LiH³⁺ at a bond length of 0.5: a moment bootstrap for the energy, and which identities to add

An electron moves around two fixed nuclei on the z axis: A, of charge 3, at z = −0.25, and B, of charge 1, at z = 0.25. Its distances are a from A and b from B. E is the ground-state energy. In atomic units, without the constant Coulomb energy between A and B,
  H = −∇²/2 + V, with V = −3/a − 1/b.
A large variational calculation gives E ≈ −6.37801 (computed), and the continuum starts at 0. The task is to prove a lower bound without a basis set.

Use the prolate spheroidal coordinates λ = 2(a + b) and μ = 2(a − b), and let p = λ² − μ², so that λ ≥ 1, −1 ≤ μ ≤ 1 and V = 8μ/p − 16λ/p. The lowest state is unique and has no nodes, so it is a function of λ and μ. With Δ = ∇²,
  |∇λ|² = 16(λ² − 1)/p, |∇μ|² = 16(1 − μ²)/p, ∇λ·∇μ = 0, Δλ = 32λ/p, Δμ = −32μ/p.

Let ψ be the lowest state, ⟨X⟩ the mean of X with weight |ψ|², and g = ∇ ln ψ. For any function f, ⟨f(H − E)⟩ = 0, which after integrating by parts reads
  ⟨f|g|²/2 + f(V − E) − Δf/4⟩ = 0.
For any vector field Y, integrating by parts gives
  ⟨Y·g + div Y/2⟩ = 0,
where div(h∇v) = ∇h·∇v + hΔv. Here Y and ∇f must stay bounded near the charges, have no jumps, and grow at most like a power, so that no boundary term is left. The bootstrap keeps a few of these identities, forgets that they come from a wave function, and allows any probability distribution of the configuration and of g that satisfies them. The bound is the lowest energy of any allowed distribution. An identity that this distribution already satisfies can't improve it alone. One that it violates may not either, if other distributions tie with it. To prove a bound, add the identities with multipliers, so that f and Y become sums. Completing the square in g gives
  ⟨f(V − E) − Δf/4 + div Y/2 − |Y|²/(2f)⟩ ≤ 0, provided that f ≥ 0.
So if the function in these brackets is nowhere negative with E₀ in place of E, then (E − E₀)⟨f⟩ ≥ 0, and E ≥ E₀. “Proved” means that this was verified rigorously for all configurations by Bernstein subdivision. Proved bounds are rounded down, and the gaps and their percentages come from the bounds and E as printed. Limits are for ε → 0⁺, and a vanishing probability can still add to a mean that is large there. The distributions are rounded, so they meet even the kept identities only to within about 3% of their terms.

Each round scans a list of 29 simple identities for single additions, taking each f with its matching Y. It also looks for groups, by adding all the identities up to some degree and, if they gain, dropping the least useful in turn. It sets aside additions that gain too little, are numerically doubtful, or would bring more than 6 new identities or 17 in all. Of the rest it keeps the one with the largest estimate of ln(old gap/new gap)/(n + 1), even if another has a better bound. Here n is the number of identities added, and the gap is to the computed E. Any other additions shown are picked afterwards, and only if their bounds are worse and don't nearly tie. The tests on the distributions also come afterwards, and play no part in the choice.

Start with (1) and (2):
  (1) f = 1: ⟨|g|²⟩/2 + 8⟨μ/p⟩ − 16⟨λ/p⟩ − E = 0.
  (2) Y = ∇λ: ⟨∇λ·g⟩ + 16⟨λ/p⟩ = 0.
With f = 1 and Y = 1.5∇λ, E ≥ −18 is proved, which leaves a gap of 12 to the computed E.
The allowed distribution with the lowest energy is about this one (computed), which no wave function has:
  probability 1 at λ = 1/ε + 1, μ = 0 (far away, in the midplane), with g = −1.5∇λ
  probability 3ε at λ = 1, μ = ε − 1 (at A), with g = −1.5∇λ

Round 1. Some of the candidate identities, tested on this distribution with E = −18:
  (3) Y = μ∇μ: ⟨μ∇μ·g⟩ + 8⟨1/p⟩ − 24⟨μ²/p⟩ = 0.
    Here the left side is 0 + 12.0 − 36.0 ≈ −24.0.
  (4) Y = ∇μ: ⟨∇μ·g⟩ − 16⟨μ/p⟩ = 0.
    Here the left side is 0 + 24.0 ≈ 24.0.
  (5) Y = μ∇λ: ⟨μ∇λ·g⟩ + 16⟨λμ/p⟩ = 0.
    Here the left side is 0 − 24.0 ≈ −24.0.
Adding identities to those kept so far would give (computed):
  (3): E ≥ −8.0
  (4): E ≥ −8.0
  (3) and (4): E ≥ −6.6
  (5): no gain (meaning under about 1% of what is left to gain)
Keep (3) and (4). With f = 1 and Y = 0.863∇λ + (0.513 − 0.17μ)∇μ, E ≥ −6.61 is proved, which leaves a gap of 0.23.
The allowed distribution with the lowest energy is about this one (computed), which no wave function has:
  probability 0.87 at λ = 1.73, μ = −0.6 (0.28 from A), with g = −0.863∇λ − 0.615∇μ
  probability 0.13 at λ = 1.74, μ = 1 (on the axis, 0.19 from B), with g = −0.863∇λ − 0.343∇μ

Round 2. Some of the candidate identities, tested on this distribution with E = −6.61:
  (6) Y = λ∇μ: ⟨λ∇μ·g⟩ − 16⟨λμ/p⟩ = 0.
    Here the left side is −3.60 + 3.70 ≈ 0.10.
  (7) f = μ: ⟨μ|g|²⟩/2 + 8⟨μ/p⟩ − 16⟨λμ/p⟩ + 8⟨μ²/p⟩ − E⟨μ⟩ = 0.
    Here the left side is −1.96 − 1.07 + 3.70 + 1.46 − 2.59 ≈ −0.46.
  (5) as above.
    Here the left side is 3.66 − 3.70 ≈ −0.04.
  (8) Y = μ²∇μ: ⟨μ²∇μ·g⟩ + 16⟨μ/p⟩ − 32⟨μ³/p⟩ = 0.
    Here the left side is −0.75 − 2.15 + 0.23 ≈ −2.67.
Adding identities to those kept so far would give (computed):
  (6): no gain
  (5) and (7): E ≥ −6.516
  (8): E ≥ −6.488
Keep (8). With f = 1 and Y = 0.85∇λ + (0.542 − 0.172μ − 0.043μ²)∇μ, E ≥ −6.492 is proved, which leaves a gap of 0.11.
The allowed distribution with the lowest energy is about this one (computed), which no wave function has:
  probability 0.733 at λ = 1.75, μ = −0.27 (0.37 from A), with g = −0.85∇λ − 0.585∇μ
  probability 0.2 at λ = 1.74, μ = −1 (on the axis, 0.19 from A), with g = −0.85∇λ − 0.671∇μ
  probability 0.067 at λ = 1.75, μ = 1 (on the axis, 0.19 from B), with g = −0.85∇λ − 0.327∇μ

Round 3. Some of the candidate identities, tested on this distribution with E = −6.492:
  (9) f = λ²: ⟨λ²|g|²⟩/2 + 8⟨1/p⟩ − 24⟨λ²/p⟩ − 16⟨λ³/p⟩ + 8⟨λ²μ/p⟩ − E⟨λ²⟩ = 0.
    Here the left side is 15.5 + 3.0 − 27.6 − 32.1 − 3.2 + 19.8 ≈ −24.6.
  (10) f = λ: ⟨λ|g|²⟩/2 − 8⟨λ/p⟩ − 16⟨λ²/p⟩ + 8⟨λμ/p⟩ − E⟨λ⟩ = 0.
    Here the left side is 8.9 − 5.3 − 18.4 − 1.8 + 11.3 ≈ −5.3.
  (11) Y = λ∇λ: ⟨λ∇λ·g⟩ + 24⟨λ²/p⟩ − 8⟨1/p⟩ = 0.
    Here the left side is −18.4 + 27.6 − 3.0 ≈ 6.2.
  (7) as above.
    Here the left side is −1.73 − 1.06 + 3.69 + 1.19 − 2.15 ≈ −0.06.
  (5) as above.
    Here the left side is 3.67 − 3.69 ≈ −0.02.
  (6) as above.
    Here the left side is −3.72 + 3.69 ≈ −0.03.
Adding identities to those kept so far would give (computed):
  (10) and (11): E ≥ −6.485
  (5) and (7): E ≥ −6.485
  (9) and (11): E ≥ −6.412
  (6): no gain
  (5): no gain
Keep (9) and (11). Leaving one of them out would give, for example (computed):
  (9) alone: no gain
With f = 1 + 0.003λ² and Y = (0.8164 + 0.026λ)∇λ + (0.5463 − 0.1696μ − 0.043μ²)∇μ, E ≥ −6.413 is proved, which leaves a gap of 0.035.
The allowed distribution with the lowest energy is about this one (computed), which no wave function has:
  probability 0.547 at λ = 1.45, μ = −0.27 (0.30 from A), with g = −0.849∇λ − 0.585∇μ
  probability 0.26 at λ = 3.87, μ = −1 (on the axis, 0.72 from A), with g = −0.878∇λ − 0.644∇μ
  probability 0.16 at λ = 1.7, μ = −1 (on the axis, 0.18 from A), with g = −0.853∇λ − 0.667∇μ
  probability 0.033 at λ = 1.4, μ = 1 (on the axis, 0.10 from B), with g = −0.848∇λ − 0.332∇μ

Round 4. Some of the candidate identities, tested on this distribution with E = −6.413:
  (12) f = μ²: ⟨μ²|g|²⟩/2 − 8⟨1/p⟩ + 24⟨μ²/p⟩ − 16⟨λμ²/p⟩ + 8⟨μ³/p⟩ − E⟨μ²⟩ = 0.
    Here the left side is 2.90 − 3.26 + 3.77 − 4.68 − 0.59 + 3.16 ≈ 1.30.
  (13) Y = μ²∇λ: ⟨μ²∇λ·g⟩ + 16⟨λμ²/p⟩ = 0.
    Here the left side is −6.58 + 4.68 ≈ −1.90.
  (10) as above.
    Here the left side is 11.5 − 5.2 − 18.5 − 2.2 + 13.6 ≈ −0.8.
  (6) as above.
    Here the left side is −3.39 + 4.37 ≈ 0.98.
  (7) as above.
    Here the left side is −2.99 − 1.13 + 4.37 + 1.26 − 3.43 ≈ −1.92.
  (5) as above.
    Here the left side is 6.48 − 4.37 ≈ 2.11.
Adding identities to those kept so far would give (computed):
  (12) and (13): E ≥ −6.397
  (10): E ≥ −6.401
  (6): E ≥ −6.403
  (5) and (7): E ≥ −6.405
Keep (12) and (13). Leaving one of them out would give, for example (computed):
  (12) alone: E ≥ −6.404
  (13) alone: E ≥ −6.403
With f = 1 + 0.004λ² − 0.033μ² and Y = (0.8143 + 0.031λ − 0.034μ²)∇λ + (0.5486 − 0.2023μ − 0.064μ²)∇μ, E ≥ −6.3975 is proved, which leaves a gap of 0.019.
The allowed distribution with the lowest energy is about this one (computed), which no wave function has:
  probability 0.446 at λ = 1.48, μ = −0.39 (0.27 from A), with g = −0.852∇λ − 0.615∇μ
  probability 0.34 at λ = 3.46, μ = −0.61 (0.71 from A), with g = −0.878∇λ − 0.626∇μ
  probability 0.11 at λ = 1.51, μ = −1 (on the axis, 0.13 from A), with g = −0.847∇λ − 0.704∇μ
  probability 0.091 at λ = 1.31, μ = 0.67 (0.16 from B), with g = −0.846∇λ − 0.387∇μ
  probability 0.013 at λ = 3.4, μ = −1 (on the axis, 0.60 from A), with g = −0.874∇λ − 0.678∇μ

Round 5. Some of the candidate identities, tested on this distribution with E = −6.3975:
  (10) as above.
    Here the left side is 11.8 − 5.2 − 18.6 − 2.1 + 13.9 ≈ −0.2.
  (6) as above.
    Here the left side is −3.66 + 4.15 ≈ 0.49.
  (14) Y = λ²∇μ: ⟨λ²∇μ·g⟩ − 16⟨λ²μ/p⟩ = 0.
    Here the left side is −6.63 + 8.46 ≈ 1.83.
Adding identities to those kept so far would give (computed):
  (10): E ≥ −6.3952
  (6): E ≥ −6.3946
  (14): E ≥ −6.3937
Keep (14). With f = 1 + 0.0046λ² − 0.0326μ² and Y = (0.8112 + 0.0335λ − 0.03μ²)∇λ + (0.544 − 0.1996μ + 0.0023λ² − 0.062μ²)∇μ, E ≥ −6.3943 is proved, which leaves a gap of 0.016.
One more round was tried, but did not end in a better proved bound.

With 10 identities, the gap is 0.14% of the first one, and 0.26% of the binding energy.